A spin-1 Coulomb problem with Weyl spin–orbit coupling, in a Zeeman field

In effective atomic units, H = ½p² + 1.5S·p − S_z − 1/r, with spin-1 matrices S. Enclose E, the lowest level with J_z = L_z + S_z = 1, in the 3D continuum.

Bounds are rounded outwards (lower ones down, upper ones up). Gaps and percentages come from the printed numbers.

Without the attraction, H₀ has the lowest band ½p² − √((1.5p_x)² + (1.5p_y)² + (1.5p_z − 1)²). At its minimum the spin lies along the field, and the energy is E₀ = −1.5²/2 − 1 = −2.125.

Absorbing the coupling into a matrix gauge field costs at most (2.25 + 2.25)/2, so the diamagnetic inequality gives E ≥ −0.5 − 2.25 − 1 = −3.75. Giving 0.195p² to the attraction puts its lowest level in this sector, n = 1, at −0.5/0.39. Then the band of H₀ − 0.195p² starts at −1.5²/1.22 − 1 = −347/122. Together, E ≥ −4.1264. From above, the trial function e^(−λr) with nℓ, m, spin = 1s, 0, +1 has ⟨H⟩ = 0.5λ² − λ − 1, and λ = 1 gives E ≤ −1.5.

To prove E ≥ ε, show that H − ε has no negative eigenvalue. For a share t of the kinetic energy, write H − ε = [t(p² + λ²)/2 − 1/r] + W. The bracket is diagonal in the Sturmians, which are Coulomb functions with the common exponent λ and ⟨1/r⟩ = 1, here times i^ℓ. Its entries are tλn − 1, with n = radial nodes + ℓ + 1, so only the first few are negative. If W ≥ 0, then W ≥ WP(PWP)⁻¹PW for any projector P (Aronszajn), and with P on a few Sturmians that leaves a finite matrix. For one function φ, with w = ⟨s, Wφ⟩ on each Sturmian s, the determinant changes sign, so that one negative eigenvalue is lifted, if ⟨φ, Wφ⟩ + Σw²/(tλn − 1) < 0. Sturmians left out of a table have w = 0.

Take t = 0.32, λ = 2.2 and ε = −3.43. Then the band of H₀ − 0.16p² starts at −1.5²/1.36 − 1 = −361/136. That is at least ε + tλ²/2 = −2.6556, so W ≥ 0. For the single Sturmian φ with nℓ, m, spin = 1s, 0, +1,
  Wφ = [1.496/r + 1.01 + 1.5S·p − S_z]φ.
The table has each operator's element between s and φ at λ = 1. By scaling, w is their sum with the weights 1.01/2.2 ≈ 0.459091, 1.5 and −1/2.2 ≈ −0.454545, plus 1.496 for s = φ.
s (nℓ, m, spin) | overlap | S·p | S_z | w | tλn − 1 | w²/(tλn − 1)
1s, 0, +1 | 1 | 0 | 1 | 1.501 | −0.296 | −7.611
2s, 0, +1 | −√2/2 | 0 | −√2/2 | −0.003215 | 0.408 | 2.5e-5
2p, 1, 0 | 0 | −√2/2 | 0 | −1.061 | 0.408 | 2.759
2p, 0, +1 | 0 | √2/2 | 0 | 1.061 | 0.408 | 2.759
The last column and ⟨φ, Wφ⟩ = 1.501 add up to −0.59 < 0. That lifts the bracket's only negative entry, so E ≥ −3.43.

A mixture φ = Σ c·s does better, at t = 0.31, λ = 1.8 and ε = −3.25. Then the band of H₀ − 0.155p² starts at −1.5²/1.38 − 1 = −121/46. That covers ε + tλ²/2 = −2.7478. With ⟨X⟩ for ⟨s, Xφ⟩ at λ = 1.8,
  w = ⟨s, Wφ⟩ = 1.242·n·c + 1.63⟨1⟩ + 1.5⟨S·p⟩ − ⟨S_z⟩.
s (nℓ, m, spin) | c | ⟨1⟩ | ⟨S·p⟩ | ⟨S_z⟩ | w | tλn − 1 | w²/(tλn − 1)
1s, 0, +1 | 15 | 7.940 | −4.950 | 7.940 | 16.21 | −0.442 | −594.5
2s, 0, +1 | 1 | −4.7814 | 0 | −4.7814 | −0.5283 | 0.116 | 2.406
2p, 1, 0 | 3 | 3.3333 | −10.607 | 0 | −3.025 | 0.116 | 78.88
2p, 0, +1 | −4 | −4.44444 | 10.6066 | −4.44444 | 3.174 | 0.116 | 86.85
3s, 0, +1 | 0 | −0.6804 | 2.858 | −0.6804 | 3.858 | 0.674 | 22.08
3p, 1, 0 | 0 | −1.667 | −1.000 | 0 | −4.217 | 0.674 | 26.38
3p, 0, +1 | 0 | 2.222 | 1.000 | 2.222 | 2.900 | 0.674 | 12.48
3d, 2, −1 | 0 | 0 | −4.2426 | 0 | −6.364 | 0.674 | 60.09
3d, 1, 0 | 0 | 0 | 4.000 | 0 | 6.000 | 0.674 | 53.41
3d, 0, +1 | 0 | 0 | −2.887 | 0 | −4.331 | 0.674 | 27.83
Here Σ cw = 220.9 and the last column sums to −224.1. Their total is negative, so E ≥ −3.25.

Now P takes all Sturmians with n ≤ N. The upper bound is Rayleigh–Ritz's in the same shells, with its own λ, and both are checked in interval arithmetic.
N | functions | λ | t | lower | upper | gap/binding | seconds, given λ
1 | 1 | 2.2 | 0.32 | −3.43 | −1.5 | 2.5 | 0.009
2 | 4 | 2.1 | 0.27 | −3.18 | −2.54 | 0.81 | 0.009
3 | 10 | 2.1 | 0.23 | −2.991 | −2.841 | 0.19 | 0.009
5 | 31 | 2.1 | 0.217 | −2.9162 | −2.9073 | 0.011 | 0.01
7 | 64 | 2.1 | 0.216 | −2.91178 | −2.91128 | 6.4e-4 | 0.02
10 | 136 | 2.1 | 0.21 | −2.9115365 | −2.9115298 | 8.5e-6 | 0.03
14 | 274 | 2.1 | 0.21 | −2.911533117 | −2.911533097 | 2.5e-8 | 0.08
The binding energy obeys 0.786533097 ≤ E₀ − E ≤ 0.786533117, and relative gaps use its lower end. The earlier lower bounds fall short of the best upper one by 107% (diamagnetic inequality), 154% (shared kinetic energy), 66% (one-function projection) and 43% (mixture).

Perturbation theory from −1/2 adds −1 at first order, and −2.25 (ℓ = 1) at second order. Its total, −3.750, is below the best lower bound by 107% of the binding energy.

Keeping only the lowest angular momenta, at N = 7 and the same λ, with t searched afresh:
max ℓ | its weight in ψ at N = 14 (uncertified) | lower | upper
0 | 0.4660 | −3.41 | −1.4
1 | 0.4119 | −3.15 | −2.62
2 | 0.1072 | −2.949 | −2.884
3 | 0.0135 | −2.9152 | −2.9086
4 | 0.0013 | −2.91198 | −2.91106

The best Ritz function's moments (uncertified), with the first trial's in brackets, are ⟨1/r⟩ ≈ 1.37 (1.00), ⟨r⟩ ≈ 1.05 (1.50), ⟨S·p⟩ ≈ −1.79 (0) and ⟨S_z⟩ ≈ 0.884 (1.00).

Varying a factor on the coupling:
factor | E₀ | binding at least | at most
0.3 | −1.10125 | 0.53472 | 0.53474
0.7 | −1.55125 | 0.66154 | 0.66155
1 | −2.125 | 0.78653 | 0.78654
1.4 | −3.205 | 0.96735 | 0.96736

The sector's lowest level of H + gS_z is concave in g, and its slope is the mean ⟨S_z⟩. So the chords between lower bounds at ±g and E ≤ −2.911533097 enclose that mean.
g | lower at g | lower at −g | mean ≥ | ≤
0.3 | −2.651234516 | −3.180726022 | 0.867 | 0.898
0.03 | −2.885044340 | −2.938109253 | 0.8829 | 0.8859
0.003 | −2.908880251 | −2.914186856 | 0.88428 | 0.88459